A spin glass with unequal bonds on the square lattice, repeating every 36 sites

The infinite square lattice consists of the integer points (x, y), with metric R² = x² + y². Spins σ = ±1 have H = −Σ J σσ′, with bonds on the pairs at R² = 1. The couplings have periods (6,0) and (0,6). Counting x from 0 along each row, the rows y = 0 to 5 of a cell are abcdef, ghijkl, mnopqr, stuvwx, yzABCD, FGKLMN. Two letters name a bond, which may cross into the next cell. Unless listed, J = 1.

Sample 1: J = −1 on ab, de, ek, ij, AK, CD, MN; J = −2 on nt; J = 2 on ag, bG, cd, ci, dL, gh, gl, gm, kl, rx, sy, uv, wx, xD, yD, AB, BL, GK; J = −3 on fN, uA, vB; J = 3 on aF, eM, hi, ms, no, ou, pq, qr, FN.
Sample 2: J = −1 on ef, kq, lr, pv, uA, wC, AB, CM, FN, LM; J = −2 on yz, zA, BL, CD, GK; J = 2 on cd, cK, de, eM, gh, gm, ij, jk, jp, mn, op, rx, yD, zG, KL; J = −3 on dj, FG; J = 3 on ag, aF, dL, kl, mr, nt, qr, wx, xD, DN, MN.
Sample 3: J = −1 on eM, kq, st, uv, GK, LM; J = −2 on dj, gh, mn, nt; J = 2 on ab, af, dL, ek, jp, mr, zA, FN; J = −3 on gl, hn, lr, op; J = 3 on ag, bh, fl, io, ms, no, pv, sx, vw, wx, yD, zG, AB, BC, MN.
Sample 4: J = −1 on bh, bG, cK, fN, hi, op, qw, vB, wx, yD, CM; J = −2 on de, ef, wC, DN; J = 2 on af, ci, dL, gm, jp, mn, no, sx, yz, GK; J = −3 on ab, bc, dj, sy, uA, BC; J = 3 on kl, pv, qr, zG, FG, KL.

Bound each sample's ground-state energy per cell, E₀, over all configurations of the infinite lattice.

Per cell, E = −S + 2W, where S is the sum of the strengths |J|, and W is that sum over the broken (positive) terms. A loop with a negative product of J is frustrated: it must break a bond. If such loops are weighted so that those through each term add to at most its strength, their total weight is at most W. Those tried here repeat no letter, and loops must close in the infinite lattice.

Sample 1 has S = 115. Its shortest candidates have 4 terms (ABLK, abGF, abhg, afNF, cdji, deML, eflk, ijpo, mnts, nout, tuAz, vwCB, wxDC, zAKG), and the best weights give W ≥ 9. Breaking ab, af, de, ef, ij, mn, tu, wC, AK in every cell would pay for these, but gives aglfNF no break. Allowing up to 6, 8 terms (54, 184 candidates) gives 21/2, 11.
The certificate puts weight 1 on abhg, afNF, ijpo, nout, wxDC, ABLK, aglfNF, djkeML, deMCBL, ghntsm, mnouAzys. So E₀ ≥ −115 + 2·11 = −93.
Setting σ = +1 only on e, f, A, B, C, M breaks ab, af, fl, ij, nt, wC, zA, BL, LM, so W = 11 and E₀ = −93. The shortest loops proved 82% of W.

Sample 2 has S = 118. Its shortest candidates have 4 terms (BCML, abGF, afNF, bcKG, cdji, deML, dekj, efNM, eflk, glrm, jkqp, opvu, pqwv, stzy, vwCB, yDNF), and the best weights give W ≥ 11. Breaking bG, ci, ek, fN, gl, kq, pv, st, vB, FN, LM in every cell would pay for these, but gives aflrmg no break. Allowing up to 6, 8 terms (50, 182 candidates) gives 25/2, 13.
The certificate puts weight 1 on abGF, cdji, dekj, deML, efNM, glrm, jkqp, opvu, vwCB, yDNF, bcdjih, stuAzy, mntzyDxs. So E₀ ≥ −118 + 2·13 = −92.
Setting σ = +1 only on v, z, B, C, G breaks bG, dj, ef, kq, lr, tz, uv, uA, vw, FN, LM, so W = 13 and E₀ = −92. The shortest loops proved 85% of W.

Sample 3 has S = 122. Its shortest candidates have 4 terms (BCML, abhg, aflg, bcKG, cdji, dekj, efNM, ghnm, hion, ijpo, jkqp, mnts, nout, stzy, uvBA, zAKG), and the best weights give W ≥ 13. Breaking ag, ef, gm, hi, ij, jk, ou, st, uv, BL, GK in every cell would pay for these, but gives bcionh no break. Allowing up to 6 terms (54 candidates) gives 14.
The certificate puts weight 2 on aflg; 1 on abhg, efNM, ghnm, hion, ijpo, jkqp, mnts, nout, uvBA, zAKG, BCML, bcionh. So E₀ ≥ −122 + 2·14 = −94.
Setting σ = −1 only on c, d, e, f, i, k, l, n, o, u, K, L breaks af, bc, fN, gh, hi, ij, jk, st, tu, uA, AK, BL, so W = 14 and E₀ = −94. The shortest loops proved 93% of W.

Sample 4 has S = 110. Its shortest candidates have 4 terms (afNF, bcKG, bcih, cdLK, cdji, deML, eflk, hion, ijpo, opvu, pqwv, stzy, tuAz, vwCB), and the best weights give W ≥ 9. Breaking aF, bG, cd, ek, eM, hi, op, tz, vw in every cell would pay for these, but gives deflkj no break. Allowing up to 6 terms (46 candidates) gives 10.
The certificate puts weight 1 on afNF, bcih, bcKG, cdji, deML, opvu, stzy, vwCB, afeklg, deflkj. So E₀ ≥ −110 + 2·10 = −90.
Setting σ = +1 only on b, d, e, w, y, z, A, B, F, G, K, L, M, N breaks aF, bG, cd, de, ek, hi, op, tz, vw, so W = 10 and E₀ = −90. The shortest loops proved 90% of W.

All this took 0.5 s, with the cell's loops already listed.